Sums of squares for a spin-½ chain with XX, ZZ and Z terms

Each site n ∈ ℤ has a spin ½, with Pauli matrices Xₙ, Yₙ, Zₙ, and

H = Σₙ [XₙXₙ₊₁ + 1.5 ZₙZₙ₊₁ + 0.75 Zₙ].

Bound the ground-state energy per site, e, by writing H as a constant plus squares.

Bounds are rounded outwards (lower ones down, upper ones up), but values after ≈ are rounded to the nearest. Gaps come from the printed numbers.

Term by term, e ≥ −3.25. Anticommuting terms do better: (X₁X₂ + 1.5Z₂Z₃)² = 3.25, which leaves 0.75Z₁, so e ≥ −0.75 − √3.25 ≥ −2.553.

A square A†A has a nonnegative mean, and a Pauli string's lies in [−1, 1]. Write ≃ for equality once summed over translates.
A = 12 + 3Z₂ + 10Z₁Z₂ + 7X₂X₃ has A†A = 302 + 60Z₁ + 72Z₂ + 240Z₁Z₂ + 168X₂X₃ ≃ 302 + 132Z₁ + 168X₁X₂ + 240Z₁Z₂.
The summand of H is then ≃ (1/176) A†A − 151/88 + (1/22) X₁X₂ + (3/22) Z₁Z₂, so e ≥ −151/88 − 1/22 − 3/22 = −167/88 ≈ −1.8977.

A better choice:
B = 1 − 2Z₁ + 6Z₃ + 3Z₄ + iX₁Y₂ + 3iX₂Y₃ has B†B = 60 − 4Z₁ + 12Z₃ + 6Z₄ + 4Y₁Y₂ + 36X₂X₃ + 36Z₃Z₄ − 24Z₁Z₃ − 12Z₁Z₄ ≃ 60 + 14Z₁ + 36X₁X₂ + 4Y₁Y₂ + 36Z₁Z₂ − 24Z₁Z₃ − 12Z₁Z₄.
C = 3 + 10Z₂ + 9Z₃ + 3Z₄ + 3Z₅ + 5iX₁Y₂ + iX₂Y₃ has C†C = 234 + 60Z₂ + 54Z₃ + 18Z₄ + 18Z₅ + 100X₁X₂ + 18X₂X₃ − 20Y₂Y₃ + 180Z₂Z₃ + 54Z₃Z₄ + 18Z₄Z₅ + 60Z₂Z₄ + 54Z₃Z₅ + 60Z₂Z₅ ≃ 234 + 150Z₁ + 118X₁X₂ − 20Y₁Y₂ + 252Z₁Z₂ + 114Z₁Z₃ + 60Z₁Z₄.
The summand of H is then ≃ 0.0164 B†B + 0.00346 C†C − 1.79364 + 0.0014 Z₁ + 0.00132 X₁X₂ + 0.0036 Y₁Y₂ + 0.03768 Z₁Z₂ − 0.00084 Z₁Z₃ − 0.0108 Z₁Z₄, so e ≥ −1.84928, after subtracting the sizes of the leftover strings.

A better choice:
D = 11 − 3Z₄ − 2Z₅ − 2iX₁Y₂ + 10Z₂Z₃ + 7X₃X₄ has D†D = 287 − 66Z₄ − 44Z₅ + 220Z₂Z₃ + 154X₃X₄ + 12Z₄Z₅ − 40X₁X₂Z₃ − 60Z₂Z₃Z₄ − 28X₃X₄Z₅ − 40Z₂Z₃Z₅ ≃ 287 − 110Z₁ + 154X₁X₂ + 232Z₁Z₂ − 68X₁X₂Z₃ − 60Z₁Z₂Z₃ − 40Z₁Z₂Z₄.
E = 1 − 3Z₁ + 9Z₃ + 5Z₄ + iX₁Y₂ + 5iX₂Y₃ + Z₂Z₃ has E†E = 143 − 6Z₁ + 18Z₂ + 18Z₃ + 10Z₄ + 6Y₁Y₂ + 90X₂X₃ + 2Z₂Z₃ + 90Z₃Z₄ − 54Z₁Z₃ − 30Z₁Z₄ + 2X₁X₂Z₃ − 6Z₁Z₂Z₃ + 10Z₂Z₃Z₄ ≃ 143 + 40Z₁ + 90X₁X₂ + 6Y₁Y₂ + 92Z₁Z₂ − 54Z₁Z₃ − 30Z₁Z₄ + 2X₁X₂Z₃ + 4Z₁Z₂Z₃.
F = 3 + 10Z₂ + 9Z₃ + 3Z₄ + 3Z₅ + 5iX₁Y₂ + iX₂Y₃ + 2Z₂Z₃ has F†F = 238 + 96Z₂ + 94Z₃ + 18Z₄ + 18Z₅ + 100X₁X₂ + 18X₂X₃ − 20Y₂Y₃ + 192Z₂Z₃ + 54Z₃Z₄ + 18Z₄Z₅ + 60Z₂Z₄ + 54Z₃Z₅ + 60Z₂Z₅ + 20X₁X₂Z₃ + 12Z₂Z₃Z₄ + 12Z₂Z₃Z₅ ≃ 238 + 226Z₁ + 118X₁X₂ − 20Y₁Y₂ + 264Z₁Z₂ + 114Z₁Z₃ + 60Z₁Z₄ + 20X₁X₂Z₃ + 12Z₁Z₂Z₃ + 12Z₁Z₂Z₄.
The summand of H is then ≃ 0.00097 D†D + 0.0058 E†E + 0.00276 F†F − 1.76467 + 0.00094 Z₁ + 0.00294 X₁X₂ + 0.0204 Y₁Y₂ + 0.01272 Z₁Z₂ − 0.00144 Z₁Z₃ + 0.0084 Z₁Z₄ − 0.00084 X₁X₂Z₃ + 0.00188 Z₁Z₂Z₃ + 0.00568 Z₁Z₂Z₄, so e ≥ −1.81991, after subtracting the sizes of the leftover strings.

Matrix-product states of bond dimension χ give e ≤ −1.667 (χ = 2) and −1.672 (χ = 4 to 32). From its unrounded means, the best has ⟨D†D⟩ = 29, ⟨E†E⟩ = 9.5 and ⟨F†F⟩ = 12.6. With their weights these contribute 0.028 + 0.055 + 0.035 = 0.118 to its excess of about 0.148 over −1.81991, and the leftover strings the rest. The best product state found has −1.500, which puts the correlation energy at about 0.172. Gaps to −1.672 below are fractions of that.

A semidefinite program finds the best squares built from all strings, of limited length, in a window of sites, with leftover terms of H bounded by their size:

most factors | most sites spanned | window | strings | e ≥ | gap | time
1 | 1 | 4 | 13 | −2.538 | 503% | 0.02 s
1 | 1 | 12 | 37 | −2.537 | 503% | 0.03 s
2 | 2 | 4 | 40 | −1.805 | 77% | 0.02 s
2 | 2 | 10 | 112 | −1.727 | 32% | 0.2 s
2 | 3 | 6 | 100 | −1.726 | 31% | 0.1 s
3 | 3 | 4 | 112 | −1.805 | 77% | 0.1 s
3 | 3 | 6 | 208 | −1.717 | 26% | 0.6 s
2 | 3 | 10 | 184 | −1.705 | 19% | 0.6 s
3 | 3 | 8 | 304 | −1.693 | 12% | 4 s
3 | 4 | 6 | 397 | −1.717 | 26% | 3 s

So −1.693 ≤ e ≤ −1.672. The lower bound comes from the row (3, 3, 8), by a separate certificate that is not printed. The row (2, 3, 10) falls from −1.705 to −1.723 when the squares may not use Yₙ anywhere, −1.716 without ZₙXₙ₊₁, −1.716 without XₙZₙ₊₁, −1.709 without Xₙ, −1.709 without Zₙ, −1.708 without ZₙZₙ₊₁, −1.708 without the identity and −1.707 without XₙXₙ₊₁. Other strings, which it uses no more than these, were not tested.

uncertified mean | best row's optimum | trial state
XₙXₙ₊₁ | −0.427 | −0.360
ZₙZₙ₊₁ | −0.840 | −0.874
Zₙ | −0.007 | −0.002
YₙYₙ₊₁ | −0.356 | −0.312
ZₙZₙ₊₂ | 0.709 | 0.766
ZₙZₙ₊₃ | −0.691 | −0.755
XₙXₙ₊₁Zₙ₊₂ | 0.017 | 0.006
ZₙZₙ₊₁Zₙ₊₂ | 0.011 | 0.001
ZₙZₙ₊₁Zₙ₊₃ | −0.003 | −0.0001